Casimir bounds for Fe₁₀ as a 10-site fragment of the body-centred cubic lattice

Sites 1, 2, 3, 8, 9, 10 are Fe³⁺ (s = 5/2); sites 4, 5, 6, 7 are Fe²⁺ (s = 2). H = Σ J Sᵢ·Sⱼ over 14 bonds (model values, cm⁻¹):
J = 10 on 1–4, 1–6, 1–7, 2–4, 2–5, 2–7, 3–7, 4–8, 4–9, 4–10, 5–10, 6–9, 7–9, 7–10
Bound E₀, the lowest of its 2.9×10⁷ energies, by splitting H into solvable pieces.

Bounds, including those in the coupled state's steps, are rounded outwards (lower ones down, upper ones up). Gaps, the slack and its shares come from the printed numbers.

If H is a sum of pieces, E₀ is at least the sum of their lowest eigenvalues. S(A) sums the spins on the sites A, so S(A)² = Σ s(s+1) + 2Σ Sᵢ·Sⱼ. Two such spins of sizes a and b, coupled to c (written a ⊗ b → c), have S(A)·S(B) = [c(c+1) − a(a+1) − b(b+1)]/2. Images are under the 16 symmetries generated by (2 10), (3 8)(4 7) and (1 2)(5 6)(9 10).

Minimizing each bond, E₀ ≥ −14×10×2×(5/2 + 1) = −980. That would need S₄·S(1,2,8,9,10) = −5×7 = −35, below its minimum −27.

A star is a site with some of its neighbours. A linear program shares the couplings among stars:
  10 S₄·S(1,2,8,9,10) ≥ −10×2×(25/2 + 1) = −270; likewise S₇·S(1,2,3,9,10)
  10 S₅·S(2,10) ≥ −10×2×(5 + 1) = −120; likewise S₆·S(1,9)
So E₀ ≥ −2×270 − 2×120 = −780. Bicliques such as S(4,7)·S(1,2,9,10) gain nothing.

Any state's mean energy bounds E₀ from above. A collinear state with 4, 5, 6, 7 down satisfies every bond and gives −14×50 = −700. In a coupled state Sᵢ acts as gᵢS(A) (projection theorem), with g = 1 at first. Joining A to B adds the energy K times the product S(A)·S(B), where K = Σ J gᵢgⱼ over the bonds between them:
  Align S(1,8,9) to 15/2: g = 1/3.
  Align S(2,10) to 5: g = 1/2.
  Align S(4,5) to 4: g = 1/2.
  S(1,8,9) with S₆, 15/2 ⊗ 2 → 11/2: product (35.75 − 63.75 − 6)/2 = −17, K = 2×10×(1/3) = 20/3, energy −340/3; g scales by (63.75 − 17)/35.75 = 17/13 and −4/13.
  S(1,6,8,9) with S(2,10), 11/2 ⊗ 5 → 21/2: product (120.75 − 35.75 − 30)/2 = 27.5, K = 0, energy 0; g scales by (35.75 + 27.5)/120.75 = 11/21 and 10/21.
  S(1,2,6,8,9,10) with S(4,5), 21/2 ⊗ 4 → 13/2: product (48.75 − 120.75 − 20)/2 = −46, K = 3×10×(187/819)×(1/2) + 4×10×(5/21)×(1/2) = 745/91, energy −34270/91; g scales by (120.75 − 46)/48.75 = 23/15 and −8/15.
  S(1,2,4,5,6,8,9,10) with S₃, 13/2 ⊗ 5/2 → 9: product (90 − 48.75 − 8.75)/2 = 16.25, K = 0, energy 0; g scales by (48.75 + 16.25)/90 = 13/18 and 5/18.
  S(1…6,8,9,10) with S₇, 9 ⊗ 2 → 7: product (56 − 90 − 6)/2 = −20, K = 2×10×(4301/17010) + 2×10×(299/1134) + 10×(5/18) > 13.108171, energy < −262.1634.
So E₀ ≤ −340/3 − 34270/91 − 262.1634 < −752.09, with S = 7.

method | certified E₀ | relative gap to −766.14
14 bonds | ≥ −980.00 | 28%
+ 70 stars | ≥ −780.00 | 1.8%
+ 17 bicliques | ≥ −780.00 | 1.8%
+ mixtures of S(A)², S(B)², S(A)·S(B) (1 s) | ≥ −780.00 | 1.8%
SDP, ⟨O†O⟩ ≥ 0 for O linear in the spins (13 moments, <0.1 s) | ≥ −1014.40 | 32%
SDP, O quadratic (182 moments, 0.4 s) | ≥ −766.57 | 0.056%
collinear | ≤ −700.00 | 8.6%
coupled | ≤ −752.09 | 1.8%
matrix-product state (80 multiplets kept, S = 7, 4 s) | ≤ −766.14 | 0

Uncertified ⟨Sᵢ·Sⱼ⟩, averaged over images, in the matrix-product state (coupled state in brackets): −5.31 (−5.26) on 1–4, −5.84 (−5.57) on 1–6, −5.39 (−5.40) on 3–7. The last split's slack, −766.14 + 780 = 13.86, divides among its pieces by how far their means in that state (from unrounded correlations) exceed their minima:
piece | mean | minimum | share with images
10 S₄·S(1,2,8,9,10) | −266.2 | −270 | 55%
10 S₅·S(2,10) | −116.88 | −120 | 45%